A donor in a parabolic well and a perpendicular magnetic field

The confinement has ω_z = 0.25, and B = 0.2 lies along z. In effective atomic units and without spin, H = ½(p + A)² + 0.03125z² − 1/r, with A = (−0.1y, 0.1x, 0). Enclose E, the lowest level with L_z = m = −2 and odd parity under z → −z, in the 3D continuum.

Bounds, including intermediate ones, are rounded outwards (lower ones down, upper ones up), and each ε up to which W ≥ 0 is proved is rounded down. Gaps and percentages come from the printed numbers.

In this sector H = H₀ − 1/r with H₀ = ½p² + 0.005ρ² + 0.03125z² − 0.2, where ρ² = x² + y². Its transverse frequency is 0.1. Its spectrum in the sector starts at E₀ = 3·0.1 + 1.5·0.25 − 0.2 = 0.475.

Dropping the harmonic terms leaves the Coulomb level n = 4, so E ≥ −1/32 − 0.2. By the diamagnetic inequality in the half-space z > 0, 0.28(p + A)² − 1/r ≥ −0.125/0.56. The rest of H is at least 0.2927, so E ≥ 0.0694. The tangent 0.005ρ² ≥ 0.1833 − 1.68/ρ² turns |m| = 2 into 0.8 and n into 2.8, so dropping the well in z, E ≥ −0.0805. Giving 0.14p² to the attraction puts its level n = 4 at −0.03125/0.28. Then H₀ − 0.14p² starts at 0.675·√0.72 − 0.2 ≥ 0.3727. Together, E ≥ 0.2610. From above, the trial function r³ e^(−λr) with nℓ = 4f has ⟨H⟩ = 0.5λ² − 0.25λ − 0.2 + 0.309375/λ², and λ = 0.96 gives E ≤ 0.3565.

To prove E ≥ ε, show that H − ε has no negative eigenvalue. For a share t of the kinetic energy, write H − ε = [t(p² + λ²)/2 − 1/r] + W. The bracket is diagonal in the Sturmians, which are Coulomb functions with the common exponent λ and ⟨1/r⟩ = 1. Its entries are tλn − 1, with n = radial nodes + ℓ + 1, so only the first few are negative. If W ≥ 0, then W ≥ WP(PWP)⁻¹PW for any projector P (Aronszajn), and with P on a few Sturmians that leaves a finite matrix. For one function φ, with w = ⟨s, Wφ⟩ on each Sturmian s, the determinant changes sign, so that one negative eigenvalue is lifted, if ⟨φ, Wφ⟩ + Σw²/(tλn − 1) < 0. Sturmians left out of a table have w = 0.

Take t = 0.209, λ = 1.1 and ε = 0.2738. Then H₀ − 0.1045p² starts at 0.675·√0.791 − 0.2 ≥ 0.40033. That is at least ε + tλ²/2 = 0.400245, so W ≥ 0. For the single Sturmian φ with nℓ = 4f,
  Wφ = [3.4804/r − 1.0788 + 0.005ρ² + 0.03125z²]φ.
The table has each operator's element between s and φ at λ = 1. By scaling, w is their sum with the weights −1.0788/1.1 ≈ −0.98073, 0.005/1.1³ ≈ 0.0037566 and 0.03125/1.1³ ≈ 0.023479, plus 3.4804 for s = φ.
s (nℓ) | overlap | ρ² | z² | w | tλn − 1 | w²/(tλn − 1)
4f | 4 | 60 | 30 | 0.4872 | −0.0804 | −2.952
5f | −√2 | −45√2 | −45√2/2 | 0.4008 | 0.1495 | 1.075
6f | 0 | 30 | 15 | 0.4649 | 0.3794 | 0.5697
6h | 0 | −12√5 | 12√5 | 0.5292 | 0.3794 | 0.7381
7f | 0 | −√30 | −√30/2 | −0.08488 | 0.6093 | 0.01182
7h | 0 | 2√15 | −2√15 | −0.1528 | 0.6093 | 0.03832
The last column and ⟨φ, Wφ⟩ = 0.4872 add up to −0.032 < 0. That lifts the bracket's only negative entry, so E ≥ 0.2738.

Now P takes all Sturmians with n ≤ N. The upper bound is Rayleigh–Ritz's in the same shells, with its own λ, and both are checked in interval arithmetic.
N | functions | λ | t | lower | upper | gap/binding | seconds, given λ
4 | 1 | 1.1 | 0.209 | 0.2738 | 0.357 | 0.43 | 0.02
5 | 2 | 1.4 | 0.1504 | 0.2744 | 0.336 | 0.31 | 0.03
6 | 4 | 1.1 | 0.2046 | 0.2781 | 0.293 | 0.076 | 0.03
8 | 9 | 1.1 | 0.2039 | 0.27890 | 0.2815 | 0.013 | 0.03
10 | 16 | 1.5 | 0.1328 | 0.279184 | 0.27957 | 0.0020 | 0.04
13 | 30 | 1.5 | 0.1327 | 0.279230 | 0.279265 | 1.8e-4 | 0.05
17 | 56 | 1.2 | 0.1821 | 0.2792496 | 0.27925230 | 1.4e-5 | 0.09
23 | 110 | 2 | 0.083 | 0.27925222390 | 0.27925222430 | 2.0e-9 | 0.06
The binding energy obeys 0.19574777570 ≤ E₀ − E ≤ 0.19574777610, and relative gaps use its lower end. The earlier lower bounds fall short of the best upper one by 261% (free atom), 107% (diamagnetic inequality), 184% (tangent), 9.3% (shared kinetic energy) and 2.8% (one-function projection). For a host like GaAs (mass 0.067, permittivity 12.5) the energy unit is 11.7 meV, so this level lies about 2.29 meV below E₀ at 1.35 T.

Keeping only the lowest angular momenta, at N = 17 and the same λ, with t searched afresh:
max ℓ | its weight in ψ at N = 23 (uncertified) | lower | upper
3 | 0.8826 | 0.2769 | 0.328
5 | 0.1073 | 0.27905 | 0.2859
7 | 0.0093 | 0.279233 | 0.28001
9 | 7.0e-4 | 0.279233 | 0.279323
11 | 4.8e-5 | 0.279238 | 0.2792580

At N = 17 and λ = 1.2, a small t leaves more Sturmians with tλn < 1, and a large t makes W ≥ 0 fail sooner:
t | 1/(tλ) | W ≥ 0 is proved up to ε = | lower
0.02 | 41.7 | 0.4538 | none found
0.05 | 16.7 | 0.4219 | 0.27902
0.1 | 8.33 | 0.3683 | 0.2792438
0.1821 | 4.58 | 0.2793 | 0.2792496
0.36 | 2.31 | 0.0808 | 0.080

The best Ritz function's moments (uncertified), with the first trial's in brackets, are ⟨1/r⟩ ≈ 0.208 (0.240), ⟨ρ²⟩ ≈ 23.1 (16.3) and ⟨z²⟩ ≈ 5.63 (8.14).

Other levels, bounded the same way:
sector | level | lower | upper | level − E ≥ | ≤
m = 0, even in z | 1 | −0.46390 | −0.46389 | −0.74316 | −0.74314
m = 0, odd in z | 1 | 0.11611 | 0.11612 | −0.16315 | −0.16313
m = −1, even in z | 1 | −0.08224 | −0.08223 | −0.36150 | −0.36148

Varying a factor on the confining frequencies:
factor | E₀ | binding at least | at most
0.3 | 0.2125 | 0.16459 | 0.16460
0.7 | 0.3625 | 0.18711 | 0.18712
1 | 0.475 | 0.19574 | 0.19575
1.4 | 0.625 | 0.20312 | 0.20313